Local-energy lower bounds in the ¹S sector of charges −1, −1, +3 with masses 1, 1, 3

Particles 1, 2 and 3 have charges −1, −1, +3 and masses 1, 1, 3, and move in continuous space. The first two are identical, with spin ½. With ħ = 1,
H = p₁²/2 + p₂²/2 + p₃²/6 − 3/r₁ − 3/r₂ + 1/r₁₂,
where r₁ and r₂ are measured from particle 3 and p₃ = −p₁ − p₂.
The ¹S sector has L = 0, even parity and symmetry in the positions of 1 and 2. Its continuum starts at E∞ = −3.375, the 1s energy of the pair (1, 3), whose reduced mass is 0.75. Bound the bottom E₁ of its spectrum from below without knowing any higher level, with gaps relative to the binding energy B = E∞ − E₁.

Bounds and the final range are rounded outwards (lower ends down, upper ends up). Gaps come from the printed numbers.

Barta's inequality. Take φ = exp(−S), which needn't be normalizable. Writing ψ = φf gives ⟨H⟩ = ∫ |φ|² Σᵢ|∇ᵢf|²/(2mᵢ) + ⟨Hφ/φ⟩, so E₁ is at least the infimum of the local energy Hφ/φ = V + Σᵢ(ΔᵢS − |∇ᵢS|²)/(2mᵢ). The poles of the potential V cancel if S's slope in each distance is exactly that pair's reduced mass times its attraction, here 0.75 × 3 and −0.5 × 1. That gives S₀ = 2.25r₁ + 2.25r₂ − 0.5r₁₂ and, with θᵢ the angle at particle i,
Hφ/φ = −7 + 1.125 cos θ₁ + 1.125 cos θ₂ − 1.6875 cos θ₃.
This is least on a straight line, since a stationary triangle would need all three cosines' coefficients to share a strict sign. With particle 1, 2 or 3 in the middle it is −8.6875, −8.6875 or −3.0625, so E₁ ≥ −8.6875. Dropping the repulsion and p₃² gives −9, which is worse. From above, 145 Hylleraas terms give E₁ ≤ −5.46500, which sets the scale B ≈ 2.090.

Cubic corrections. Take S = S₀ + P/(ℓ² + r₁² + r₂²) with ℓ = 1, where the cubic P leaves those slopes unchanged wherever two particles meet. Hφ/φ is concave in P, so the best P solves a convex problem. Its terms were dropped one at a time, always the one least missed on a sample of triangles. The table admits them in the reverse order, and gives the best bound so far:
term added | E₁ ≥ | gap/B
r₁₂² | −8.6875 | 1.5
(r₁³ + r₂³) | −7.38 | 0.92
(r₁ + r₂)(r₁r₂ − r₁₂²) | −6.83 | 0.65
[r₁r₂(r₁ + r₂ − r₁₂) + r₁₂(r₁² + r₂²)/2] | −6.77 | 0.62
r₁₂³ | −6.399 | 0.45
(r₁² + r₂²) | −6.297 | 0.40
With all the terms, ℓ = 0.2 gives −6.79, ℓ = 0.4 gives −6.58 and ℓ = 4 gives −6.73.

Certificates. Clearing denominators turns Hφ/φ − E into a polynomial of degree 11, and its Bernstein coefficients are checked to be nonnegative on boxes of size and shape that cover all triangles, however large. With P's coefficients rounded, which can cost a little,
P = 0.57r₁₂² − 0.81(r₁³ + r₂³) proves E₁ ≥ −7.41;
P = 0.52r₁₂² − 0.43(r₁³ + r₂³) − 0.12(r₁ + r₂)(r₁r₂ − r₁₂²) proves E₁ ≥ −6.86;
P = 0.3(r₁² + r₂²) + 0.42r₁₂² − 0.75(r₁³ + r₂³) − 0.23r₁₂³ − 0.4(r₁ + r₂)(r₁r₂ − r₁₂²) + 0.46[r₁r₂(r₁ + r₂ − r₁₂) + r₁₂(r₁² + r₂²)/2] proves E₁ ≥ −6.315. On a few triangles, the local energy of S₀ compares as follows with that for the last P, whose three parts use the unrounded slopes:
r₁, r₂, r₁₂ | Hφ/φ for S₀ | S's three slopes | V | terms linear in S | quadratic term | Hφ/φ
0.3, 0.6, 0.9 | −3.06 | 2.28, 2.01, 0.0971 | −13.89 | 14.12 | −5.05 | −4.82
0.3, 1.5, 1.2 | −8.69 | 2.28, 1.44, 0.121 | −11.17 | 11.59 | −5.85 | −5.43
0.3, 1.5, 1.8 | −3.06 | 2.33, 1.40, 0.159 | −11.444 | 11.617 | −4.450 | −4.277
0.6, 0.9, 1.2 | −4.82 | 2.08, 1.74, 0.180 | −7.500 | 6.545 | −5.173 | −6.128
0.9, 1.2, 1.5 | −5.43 | 1.95, 1.63, 0.192 | −5.1667 | 4.1918 | −4.8295 | −5.8044
1.8, 2.4, 3 | −5.43 | 1.92, 1.52, 0.147 | −2.58 | 1.93 | −4.36 | −5.01

What holds the cubic bound down at ℓ = 1. The dual optimum (uncertified) is a distribution over the triangles where Hφ/φ is least, here with r₁ ≤ r₂. Each row merges nearby triangles and shows the heaviest:
weight | r₁, r₂, r₁₂
54% | 0.69, 0.69, 1.16
19% | ≈ 0, 0.657, 0.657 (flat)
18% | infinitely large, as 0.70 : 1.00 : 0.30 (flat)
9% | 0.405, 0.405, ≈ 0 (flat)
< 1% | all others

Higher degrees. Take S = S₀ + P/(ℓ² + r₁² + r₂²)ⁿ, with P of degree 2n + 1 and ℓ from a coarse scan:
n | coefficients | ℓ | E₁ ≥ | gap/B | seconds
1 | 6 | 1 | −6.297 | 0.40 | 0.5
2 | 23 | 1 | −5.59 | 0.060 | 2
3 | 55 | 0.7 | −5.4895 | 0.012 | 8
4 | 106 | 0.7 | −5.46985 | 0.0023 | 40
So −5.46985 ≤ E₁ ≤ −5.46500. The binding energy lies between 2.09000 and 2.09485.